Ising model on the hcp lattice, with J₁, J₁′, J₂, J₄, J₄′ and J₅

The infinite hcp lattice consists of the integer points (x, y, z) with x − y ≡ 0 mod 3 for even z and x − y ≡ 1 mod 3 for odd z, with metric R² = x² + xy + y² + 2z². Each site has a spin σ = ±1, and H = Σ J σᵢσⱼ, counting each pair once, with couplings labelled by symmetry class.

class | R² | example | pairs per site
1 | 3 | (0,0,0) to (1,1,0), Δz = 0 | 3
1′ | 3 | (0,0,0) to (1,0,1), Δz = ±1 | 3
2 | 6 | (0,0,0) to (0,2,1) | 3
4 | 9 | (0,0,0) to (2,1,1), Δz = ±1 | 6
4′ | 9 | (0,0,0) to (3,0,0), Δz = 0 | 3
5 | 11 | (0,0,0) to (1,1,2) | 6

Bound the ground-state energy per site, E₀, for (J₁, J₁′, J₂, J₄, J₄′, J₅) = (3, 1, 1, −1, −1, −1), (4, −3, 1, −1, −1, −1), (10, −2, 5, 10, 7, −1) and (8, 7, 1, −3, 3, 1).

With spatial averages C = ⟨σᵢσⱼ⟩, the energy per site is E = 3J₁C₁ + 3J₁′C₁′ + 3J₂C₂ + 6J₄C₄ + 3J₄′C₄′ + 6J₅C₅. An inequality that holds in every state of a small cluster can be averaged over all the cluster's symmetry images. That makes it a linear constraint on these moments in any configuration, periodic or not. Below, a, b, c, … are the values on a cluster's sites, in order, and brackets give the classes of their pairs. Each step adds a constraint that the last optimum violates, and minimizes E again. The steps were picked from a wider search, with the final certificate known.

For (3, 1, 1, −1, −1, −1), E = 9C₁ + 3C₁′ + 3C₂ − 6C₄ − 3C₄′ − 6C₅. Term by term, E ≥ −30 at the moments (C₁, C₁′, C₂, C₄, C₄′, C₅) = (−1, −1, −1, 1, 1, 1).
On the equilateral triangle a (0,0,0), b (1,1,0), c (−1,2,0) [all pairs in class 1], ⟨(a+b+c)²⟩ = 3 + 6C₁ ≥ 1, as the sum is odd, so L₁ = 1 + 3C₁ ≥ 0. It was −2 at the last optimum; now linear programming gives E ≥ −24 at (−1/3, −1, −1, 1, 1, 1).
On the triangle a (0,0,0), b (3,0,0), c (0,2,1) [ac in class 2; bc in 4; ab in 4′], (a−b+c)² ≥ 1 gives L₂ = 1 + C₂ − C₄ − C₄′ ≥ 0. It was −2; now E ≥ −18 at (−1/3, −1, −1, 1, −1, 1).
On (0,0,0), (−1,2,0), (1,1,2) [ab in 1; ac, bc in 5], (a+b−c)² ≥ 1 gives L₃ = 1 + C₁ − 2C₅ ≥ 0. It was −4/3; now E ≥ −14 at (−1/3, −1, −1, 1, −1, 1/3).
On (0,0,0), (−1,2,0), (2,1,1) [ab in 1; ac, bc in 4], (a+b−c)² ≥ 1 gives L₄ = 1 + C₁ − 2C₄ ≥ 0. It was −4/3; now E ≥ −12 at (−1/3, −1, −1, 1/3, −1/3, 1/3).
On (0,0,0), (1,1,0), (1,0,1) [ab in 1; ac, bc in 1′], (a+b+c)² ≥ 1 gives L₅ = 1 + C₁ + 2C₁′ ≥ 0. It was −4/3; now E ≥ −10 at (−1/3, −1/3, −1, 1/3, −1/3, 1/3).
On a (0,2,−1), b (0,0,0), c (3,0,0), d (1,0,1), e (2,1,1) [de in 1; bd, ce in 1′; ab, cd in 2; ac, be in 4; bc in 4′; ad, ae in 5], ⟨(c+d+e−a−b)²⟩ = 5 + 2C₁ + 4C₂ − 4C₄ − 2C₄′ − 4C₅ ≥ 1, so L₆ = 2 + C₁ + 2C₂ − 2C₄ − C₄′ − 2C₅ ≥ 0. It was −4/3, but (−1/3, −1/3, 1/3, 1/3, 1, 1/3) still reaches −10.
On a (0,2,−1), b (0,0,0), c (0,3,0), d (1,0,1), e (−1,1,1) [de in 1; ac, bd, be in 1′; ab in 2; cd, ce in 4; bc in 4′; ad, ae in 5], ⟨(b+d+e−a−c)²⟩ = 5 + 2C₁ + 6C₁′ − 2C₂ − 4C₄ − 2C₄′ − 4C₅ ≥ 1, so L₇ = 2 + C₁ + 3C₁′ − C₂ − 2C₄ − C₄′ − 2C₅ ≥ 0. It was −2; now E ≥ −8 at (−1/3, −1/3, −1/3, 1/3, 1/3, 0).
The certificate is E + 8 = 2L₁ + 2L₆ + L₇, in which no term is negative. From above, a search of periodic cells suggests σ = −1 only where 2x − z ≡ 0, 3, 5 mod 6 (6-site cell). Per cell 12 of 18, 10 of 18, 10 of 18, 20 of 36, 0 of 18 and 12 of 36 pairs are antiparallel, and the moments are (−1/3, −1/9, −1/9, −1/9, 1, 1/3), so E₀ = −8.
Relative to the ordering energy (a uniformly random configuration’s energy minus this one’s), 8, the gap went 275%, 200%, 125%, 75%, 50%, 25%, 25%, 0, and dropping one constraint reopens it to 50% (L₁), 25% (L₆) or 25% (L₇). The simpler choice of σ = −1 only where x + y + z ≡ 0 mod 2 (4-site cell) has moments (−1/3, 1/3, −1, 1/3, −1/3, −1/3), so the certificate's nonzero term is L₇ = 4, and it lies 4 above the lower bound.

For (4, −3, 1, −1, −1, −1), E = 12C₁ − 9C₁′ + 3C₂ − 6C₄ − 3C₄′ − 6C₅. With L₁ to L₇, E ≥ −19 at (−1/3, 1, 1/3, 1/3, 1, 1/3).
On the sites of L₅, (a+b−c)² ≥ 1 gives L₈ = 1 + C₁ − 2C₁′ ≥ 0. It was −4/3; now E ≥ −13 at (−1/3, 1/3, 1/3, 1/3, 1, 1/3).
On a (0,0,0), b (1,1,0), c (1,0,1), d (2,1,1), e (0,2,1) [ab, cd, ce, de in 1; ac, bc, bd, be in 1′; ae in 2; ad in 4], ⟨(c+d+e−a−b)²⟩ = 5 + 8C₁ − 8C₁′ − 2C₂ − 2C₄ ≥ 1, so L₉ = 2 + 4C₁ − 4C₁′ − C₂ − C₄ ≥ 0. It was −4/3; now E ≥ −11 at (−1/3, 1/3, −1/3, −1/3, 1, 1/3).
On (0,0,0), (3,0,0), (1,0,1) [ac in 1′; bc in 2; ab in 4′], (b+c−a)² ≥ 1 gives L₁₀ = 1 − C₁′ + C₂ − C₄′ ≥ 0. It was −2/3; now E ≥ −31/3 at (−1/3, 1/3, −5/9, −1/9, 1/9, 1/3).
The certificate is E + 31/3 = (1/3)L₁ + L₃ + 2L₆ + 2L₉ + L₁₀. Take σ = +1 only where y + z ≡ 0 mod 3 (6-site cell). Per cell 12 of 18, 8 of 18, 8 of 18, 16 of 36, 0 of 18 and 12 of 36 pairs are antiparallel, and the moments are (−1/3, 1/9, 1/9, 1/9, 1, 1/3), so E₀ = −31/3.
Relative to the ordering energy, 31/3, the gap went 84%, 26%, 6.5%, 0, and dropping one constraint reopens it to 5.7% (L₁), 13% (L₃), 26% (L₆), 26% (L₉) or 6.5% (L₁₀). The simpler choice of σ = +1 everywhere has moments (1, 1, 1, 1, 1, 1), so the certificate's nonzero term is L₁ = 4, and it lies (1/3)·4 = 4/3 above the lower bound.

For (10, −2, 5, 10, 7, −1), E = 30C₁ − 6C₁′ + 15C₂ + 60C₄ + 21C₄′ − 6C₅. With L₁ to L₁₀, E ≥ −110 at (−1/3, 1/3, −1, −1, −1, 1/3).
On the sites of L₄, (a+b+c)² ≥ 1 gives L₁₁ = 1 + C₁ + 2C₄ ≥ 0. It was −4/3; now E ≥ −78 at (1, 1, −1, −1, −1, 1).
On the sites of L₂, (a+b+c)² ≥ 1 gives L₁₂ = 1 + C₂ + C₄ + C₄′ ≥ 0. It was −2; now E ≥ −99/2 at (0, 1/2, 1/2, −1/2, −1, 1/2).
On (0,0,0), (3,0,0), (0,3,0) [all pairs in class 4′], (a+b+c)² ≥ 1 gives L₁₃ = 1 + 3C₄′ ≥ 0. It was −2; now E ≥ −46 at (−1/3, 1/3, −1/3, −1/3, −1/3, 1/3).
On a (1,0,−1), b (2,−1,0), c (0,0,0), d (2,1,1), e (0,2,1) [bc, de in 1; ab, ac in 1′; bd, ce in 2; be, cd in 4; ad, ae in 5], ⟨(b+c+d+e−a)²⟩ = 5 + 4C₁ − 4C₁′ + 4C₂ + 4C₄ − 4C₅ ≥ 1, so L₁₄ = 1 + C₁ − C₁′ + C₂ + C₄ − C₅ ≥ 0. It was −2/3; now E ≥ −42 at (−1/3, 1/3, −1/3, −1/3, −1/3, −1/3).
On a (0,0,0), b (−1,2,0), c (0,3,0), d (1,0,1), e (2,1,1) [ab, bc, de in 1; ad in 1′; bd, ce in 2; ae, be, cd in 4; ac in 4′], ⟨(a+b+c+d+e)²⟩ = 5 + 6C₁ + 2C₁′ + 4C₂ + 6C₄ + 2C₄′ ≥ 1, so L₁₅ = 2 + 3C₁ + C₁′ + 2C₂ + 3C₄ + C₄′ ≥ 0. It was −2/3; now E ≥ −125/3 at (−1/9, 4/9, −2/9, −4/9, −1/3, −2/9).
On (−1,2,0), (2,1,1), (0,0,2) [ab, bc in 4; ac in 5], (a+b+c)² ≥ 1 gives L₁₆ = 1 + 2C₄ + C₅ ≥ 0. It was −1/9; now E ≥ −208/5 at (−1/15, 1/3, −1/5, −7/15, −1/3, −1/15).
On a (2,−1,0), b (0,0,0), c (−1,2,0), d (0,3,0), e (1,0,1), f (−1,1,1), g (2,1,1), k (0,2,1), add these lines, whose means follow the arrows:
  2(ab + bc + cd) → 6C₁
  2(bf + cf) − (ae + dk) → 2C₁′
  4(ag + dg) → 8C₂
  4(bg + cg) + 2(af + df) + ak + de → 14C₄
  4fg + 2(ac + bd) → 8C₄′
Over 2⁸ states the least sum is −10, so L₁₇ = 5 + 3C₁ + C₁′ + 4C₂ + 7C₄ + 4C₄′ ≥ 0. It was −4/15; now E ≥ −124/3 at (1/9, 1/3, −1/9, −5/9, −1/3, 1/9).
The certificate is E + 124/3 = 20L₁₁ + 4L₁₂ + (13/3)L₁₃ + 7L₁₄ + L₁₆ + L₁₇. Take σ = −1 only where x − y ≡ 0, 1, 3 mod 9 (6-site cell). Per cell 8 of 18, 6 of 18, 10 of 18, 28 of 36, 12 of 18 and 16 of 36 pairs are antiparallel, which matches the optimum, so E₀ = −124/3.
Relative to the ordering energy, 124/3, the gap went 166%, 89%, 20%, 11%, 1.6%, 0.81%, 0.65%, 0, and dropping one constraint reopens it to 26% (L₁₁), 2.6% (L₁₂), 20% (L₁₃), 10% (L₁₄), 0.40% (L₁₆) or 0.65% (L₁₇). For general couplings the multipliers are 3J₁′ + 8J₄ − 5J₁ − 4J₂ − 16J₅ on L₁₁, 3J₁′ + 10J₄ − 10J₁ − 2J₂ − 20J₅ on L₁₂, (2J₁ − 3J₁′ − 2J₂ − 2J₄ + 3J₄′ + 4J₅)/3 on L₁₃, 2J₁ − 3J₁′ + J₂ − 2J₄ + 4J₅ on L₁₄, 2J₁ − 3J₁′ + J₂ − 2J₄ + 10J₅ on L₁₆ and 2J₁ + J₂ − 2J₄ + 4J₅ on L₁₇. Varying J₅ alone, the proof holds for −11/10 ≤ J₅ ≤ −4/5.

For (8, 7, 1, −3, 3, 1), E = 24C₁ + 21C₁′ + 3C₂ − 18C₄ + 9C₄′ + 6C₅. With L₁ to L₁₇, E ≥ −161/5 at (−1/5, −2/5, −14/15, 2/5, −1/3, −1).
On a (2,−1,0), b (0,0,0), c (3,0,0), d (1,1,0), e (1,0,1) [ab, ac, ad, bd, cd in 1; ae, be, de in 1′; ce in 2; bc in 4′], ⟨(a+b+c+d+e)²⟩ = 5 + 10C₁ + 6C₁′ + 2C₂ + 2C₄′ ≥ 1, so L₁₈ = 2 + 5C₁ + 3C₁′ + C₂ + C₄′ ≥ 0. It was −22/15; now E ≥ −30 at (1/6, −7/12, −3/4, 7/12, −1/3, −1).
On a (0,0,0), b (3,0,0), c (1,0,1), d (0,2,1), e (2,−1,2) [cd in 1; ac, ce in 1′; ad, bc in 2; bd, de in 4; ab in 4′; ae, be in 5], ⟨(a+b+c−d+e)²⟩ = 5 − 2C₁ + 4C₁′ − 4C₄ + 2C₄′ + 4C₅ ≥ 1, so L₁₉ = 2 − C₁ + 2C₁′ − 2C₄ + C₄′ + 2C₅ ≥ 0. It was −17/6; now E ≥ −23 at (−1/3, −1/3, 1, 1/3, −1/3, −1/3).
On a (2,−1,0), b (0,0,0), c (3,0,0), d (1,1,0), e (−1,2,0), f (2,2,0), g (0,3,0), k (1,0,1), l (2,1,1), m (0,2,1), add:
  3(ab + ac + be + cf + eg + fg) + 2(ad + bd + cd + de + df + dg) − (kl + km + lm) → 27C₁
  2(ak + bk + cl + em + fl + gm) → 12C₁′
  −2(am + bl + cm + el + fk + gk) → −12C₄
  ae + af + bc + bg + cg + ef → 6C₄′
Over 2¹⁰ states the least sum is −15, so L₂₀ = 5 + 9C₁ + 4C₁′ − 4C₄ + 2C₄′ ≥ 0. It was −4/3; now E ≥ −243/11 at (−1/11, −14/33, 2/33, 5/11, −1/3, 0).
On a (0,2,−1), b (2,−1,0), c (0,0,0), d (3,0,0), e (1,0,1) [bc, bd in 1; be, ce in 1′; ac, de in 2; ab, ad in 4; cd in 4′; ae in 5], ⟨(b+c+d+e−a)²⟩ = 5 + 4C₁ + 4C₁′ − 4C₄ + 2C₄′ − 2C₅ ≥ 1, so L₂₁ = 2 + 2C₁ + 2C₁′ − 2C₄ + C₄′ − C₅ ≥ 0. It was −3/11; now E ≥ −153/7 at (−1/7, −3/7, 1/7, 3/7, −1/7, −1/7).
The certificate is E + 153/7 = 3L₄ + 3L₁₈ + (24/7)L₁₉ + (6/7)L₂₀ + (6/7)L₂₁. Take σ = −1 only where 2x − 4y + 7z ≡ 0, 1, 2, 5, 7, 8, 12 mod 14 (14-site cell). Per cell 24 of 42, 30 of 42, 18 of 42, 24 of 84, 24 of 42 and 48 of 84 pairs are antiparallel, which matches the optimum, so E₀ = −153/7.
Relative to the ordering energy, 153/7, the gap went 47%, 37%, 5.2%, 1.1%, 0, and dropping one constraint reopens it to 5.9% (L₄), 14% (L₁₈), 37% (L₁₉), 5.2% (L₂₀) or 1.1% (L₂₁). The simpler choice of σ = −1 only where 4x − y ≡ 0, 1, 3, 7, 10, 12 mod 18 (12-site cell) has moments (−1/9, −1/3, −1/9, 4/9, −1/3, −1/9), so the certificate's nonzero term is L₂₀ = 2/9, and it lies (6/7)·(2/9) = 4/21 above the lower bound.

The searches whose results were kept took 2 s.